The 0–0 Franck–Condon factor for ³²S¹H → ³²S¹H⁺

In the photoionization of ³²S¹H, each electronic state has a vibrational Hamiltonian H = −B d²/dρ² + V on ρ = r/rₑ > 0, where r is the bond length and z = 1 − 1/ρ. In cm⁻¹, for the reduced mass 0.97703 u, without rotation or electron spin:

³²S¹H (²Π): rₑ = 1.341 Å, B = 9.595, V = 192700z² − 66000z³ − 195000z⁴ − 180000z⁵ + 910000z⁶, fitted to CCSD(T)/def2-TZVPP energies from 1.07 to 1.92 Å.
³²S¹H⁺ (³Σ⁻): rₑ = 1.363 Å, B = 9.287, V = 178400z² − 70000z³ − 174000z⁴ − 151000z⁵ + 840000z⁶, fitted to CCSD(T)/def2-TZVPP energies from 1.09 to 1.94 Å.

Outside those ranges each V is only made to keep a single well. These rounded numbers define the problem. Use energy bounds to enclose q, the squared overlap in r of the two exact ground states. All claims are about this model, not about experiment.

Bounds, including any figure marked "at least", are rounded outwards (lower ones down, upper ones up), with Eckart's ε − L and α rounded up, and β − L down. Percentages, ratios and ⟨V⟩ (as ε less the kinetic energy) come from the printed numbers, but ε − L for several functions does not.

If a trial state has energy ε, and L ≤ E₀ and ε < β ≤ E₁, then Eckart's inequality limits its angle α from the ground state: sin²α ≤ (ε − L)/(β − L), in radians. A better L is Temple's, ε − σ²/(β − ε), where σ² is the energy variance. Kratzer's potential D(z − η)² supplies a first L, and β, through its levels D(1 − η)²(1 − g/n²), with g = D/B and n = v + ½ + √(g + ¼).

For ³²S¹H, V ≥ 144290z² (g = 15038) gives L = 1171, and V ≥ 144000z² gives β = 3464. The state ρ^141.26 exp(−140ρ) has kinetic energy 9.595·140²/281.52 = 668.024 and ⟨V⟩ ≈ 677.998, so ε ≤ 1346.022. Then sin²α ≤ 176/2293, and α ≤ 0.281. Its energy variance is 1294, so Temple's bound is L = 1345.410, which gives sin²α ≤ 0.612/2118 and α ≤ 0.0170. On a grid, uncertified, α = 0.0050.

For ³²S¹H⁺, V ≥ 132290z² (g = 14245) gives L = 1103, and V ≥ 132000z² gives β = 3262. The state ρ^137.9 exp(−136.6ρ) has kinetic energy 9.287·136.6²/274.8 = 630.609 and ⟨V⟩ ≈ 643.091, so ε ≤ 1273.700. Then sin²α ≤ 171/2159, and α ≤ 0.286. Its energy variance is 1556, so Temple's bound is L = 1272.916, which gives sin²α ≤ 0.784/1989 and α ≤ 0.0199. On a grid, uncertified, α = 0.0055.

In r the trial states decay as exp(−104.39970r) and exp(−100.22010r), and peak at 1.3531 and 1.3760 Å. With I(n, k) = Γ(n)/kⁿ their overlap is

I(280.16, 204.6198)/√(I(283.52, 208.7994)·I(276.8, 200.4402)) ≈ 0.99005 ≈ cos 0.14119.

Angles between states obey the triangle inequality, so with Temple's bounds the exact states are 0.14119 ± 0.0369 apart, and 0.968 ≤ q ≤ 0.990. The table's later rows mix in neighbouring powers of ρ, equally on both sides, and θ is the angle between the two trial states.

functions | L from | ε − L of ³²S¹H | α of ³²S¹H | ε − L of ³²S¹H⁺ | α of ³²S¹H⁺ | θ | q | width/0.980447 | time
1 | Kratzer | 176 | 0.281 | 171 | 0.286 | 0.1412 | [0.57, 1.00] | 44% | –
1 | Temple | 0.612 | 0.0170 | 0.784 | 0.0199 | 0.14119 | [0.968, 0.990] | 2.2% | 7 ms
3 | Temple | 0.626 | 0.0172 | 0.776 | 0.0198 | 0.14076 | [0.968, 0.990] | 2.2% | 10 ms
5 | Temple | 0.00350 | 0.00129 | 0.00275 | 0.00118 | 0.140368 | [0.9797, 0.9812] | 0.15% | 10 ms
7 | Temple | 0.000166 | 0.000280 | 0.000178 | 0.000300 | 0.1403660 | [0.98026, 0.98059] | 0.034% | 20 ms
9 | Temple | 2.33×10⁻⁶ | 3.32×10⁻⁵ | 2.97×10⁻⁶ | 3.87×10⁻⁵ | 0.14036592 | [0.980406, 0.980447] | 0.0042% | 30 ms

Three functions gain almost nothing over one. From 1 to 9 functions the sum of Temple's two gaps shrinks 260000-fold, but that of the angles, which go as their square roots, only 510-fold. In the last row ³²S¹H⁺ contributes 54% of the total. Harmonic states exp(−a(r − rₑ)²/2), with a₁ = 78.8063 and a₂ = 74.6050 Å⁻² and centres 0.022 Å apart, would give q = [2√(a₁a₂)/(a₁ + a₂)]·exp(−0.022²a₁a₂/(a₁ + a₂)) ≈ 0.981254, too high by at least 0.00080. Since q > ½, no other level of ³²S¹H⁺ can take a larger share than v = 0. The nine functions put the zero-point energies in [1345.8474, 1345.8475] and [1273.4894, 1273.4895], so it changes by an amount in [−72.35810, −72.35790] cm⁻¹.

Gaps and ratios use the printed bounds unless stated. Intermediate decimals and uncertified values are each rounded from full precision.